A one-dimensional mixture of two Bose gases and two Fermi gases with contact repulsion

Spinless particles fill an infinite line, with ħ = 1, total density 1 and pair potentials λc δ(x − x′). We bound the ground-state energy per particle, E, at λ = 0.02, 0.2, 1 and 5.

Species | Density | Mass | c with A | c with B | c with C | c with D
A (boson) | 0.3 | 1 | 2 | 2 | 2 | 3
B (boson) | 0.1 | 1 | 2 | 2 | 2 | 0
C (fermion) | 0.5 | 5 | 2 | 2 | – | 4
D (fermion) | 0.1 | 2 | 3 | 0 | 4 | –

Bounds on E and e(γ) are rounded outwards (lower ones down, upper ones up). Gaps come from the printed numbers.

A Lieb–Liniger gas of density n, inverse mass μ and coupling g has the energy density μn³e(γ)/2, with γ = g/(μn). Here e rises from γ at weak coupling to π²/3, and is enclosed from its integral equation, at the unrounded γ. The lowest state of any symmetry is bosonic, so this is a lower bound for any set of species that share μ and g. Split H into such pieces, where the μ's of those that hold a species add to at most its 1/mass, and the g's of those that hold a pair to at most its λc. The pieces' energies add to a lower bound. Like fermions never meet, so their coupling counts as ∞.

λ | Piece | n | μ | g | γ | e(γ) ≥ | Energy
0.02 | ABC | 0.9 | 0.015 | 0.04 | 2.96 | 1.342 | 0.00734
0.02 | CD | 0.6 | 0.0096 | 0.08 | 13.9 | 2.526 | 0.00262
0.02 | C | 0.5 | 0.1754 | ∞ | ∞ | 3.289 | 0.03606
0.02 | D | 0.1 | 0.4904 | ∞ | ∞ | 3.289 | 0.00081
So E ≥ 0.0468. Unused coupling: AD 0.06.
0.2 | ABC | 0.9 | 0.13 | 0.4 | 3.42 | 1.456 | 0.0690
0.2 | CD | 0.6 | 0.07 | 0.8 | 19.0 | 2.700 | 0.0204
0.2 | D | 0.1 | 0.43 | ∞ | ∞ | 3.289 | 0.0007
So E ≥ 0.090. Unused coupling: AD 0.6.
1 | ABC | 0.9 | 0.2 | 1.5 | 8.33 | 2.177 | 0.1587
1 | AB | 0.4 | 0.8 | 0.46 | 1.44 | 0.8365 | 0.0214
1 | D | 0.1 | 0.5 | ∞ | ∞ | 3.289 | 0.0008
So E ≥ 0.180. Unused coupling: AA 0.04, AB 0.04, AC 0.5, AD 3, BB 0.04, BC 0.5, CD 4.
5 | ABC | 0.9 | 0.2 | 6.1 | 33.9 | 2.934 | 0.2139
5 | AB | 0.4 | 0.8 | 3.9 | 12.2 | 2.444 | 0.0626
5 | D | 0.1 | 0.5 | ∞ | ∞ | 3.289 | 0.0008
So E ≥ 0.277. Unused coupling: AC 3.9, AD 15, BC 3.9, CD 20.

From above, a group of species shares one Lieb–Liniger wavefunction, with μ averaged over its particles and g over its pairs. Groups that overlap are independent, and add the mean field λc n n′ for each two of their species. Separate domains divide the line; n is then the density inside one, and its energy is weighted by its share.

λ | Group | Domain (share) | n | μ | g | γ | e(γ) ≤ | Energy
0.02 | AB | 1 (1) | 0.4 | 1 | 0.04 | 0.100 | 0.08724 | 0.00279
0.02 | C | 1 (1) | 0.5 | 0.2 | ∞ | ∞ | 3.290 | 0.04113
0.02 | D | 1 (1) | 0.1 | 0.5 | ∞ | ∞ | 3.290 | 0.00082
Mean field adds 0.01380, so E ≤ 0.0586.
0.2 | A | 1 (0.81) | 10/27 | 1 | 0.4 | 1.08 | 0.6778 | 0.0139
0.2 | C | 1 (0.81) | 50/81 | 0.2 | ∞ | ∞ | 3.290 | 0.0627
0.2 | B | 2 (0.19) | 10/19 | 1 | 0.4 | 0.760 | 0.5158 | 0.0071
0.2 | D | 2 (0.19) | 10/19 | 0.5 | ∞ | ∞ | 3.290 | 0.0228
Mean field adds 0.0741, so E ≤ 0.181.
1 | A | 1 (0.32) | 15/16 | 1 | 2 | 2.13 | 1.096 | 0.1445
1 | B | 2 (0.16) | 0.625 | 1 | 2 | 3.20 | 1.404 | 0.0274
1 | D | 2 (0.16) | 0.625 | 0.5 | ∞ | ∞ | 3.290 | 0.0321
1 | C | 3 (0.52) | 25/26 | 0.2 | ∞ | ∞ | 3.290 | 0.1521
So E ≤ 0.357.
5 | A | 1 (0.4) | 0.75 | 1 | 10 | 13.3 | 2.502 | 0.2111
5 | B | 2 (0.16) | 0.625 | 1 | 10 | 16.0 | 2.609 | 0.0510
5 | D | 2 (0.16) | 0.625 | 0.5 | ∞ | ∞ | 3.290 | 0.0321
5 | C | 3 (0.44) | 25/22 | 0.2 | ∞ | ∞ | 3.290 | 0.2124
So E ≤ 0.507.

Method | λ = 0.02 | λ = 0.2 | λ = 1 | λ = 5
E ≥, pieces of one species (0.03 s per λ) | 0.0436 | 0.053 | 0.070 | 0.083
E ≥, pieces of up to two species (0.08 s) | 0.0454 | 0.075 | 0.140 | 0.216
E ≥, pieces of up to three species (0.1 s) | 0.0468 | 0.090 | 0.180 | 0.277
E ≥, pieces of up to four species (0.1 s) | 0.0468 | 0.090 | 0.180 | 0.277
E ≤, all independent | 0.0587 | 0.204 | 0.821 | 3.834
E ≤, one group | 0.9048 | 0.905 | 0.905 | 0.905
E ≤, all apart | 0.1346 | 0.254 | 0.445 | 0.651
E ≤, best grouping | 0.0586 | 0.181 | 0.357 | 0.507
best gap/upper bound | 20% | 50% | 50% | 45%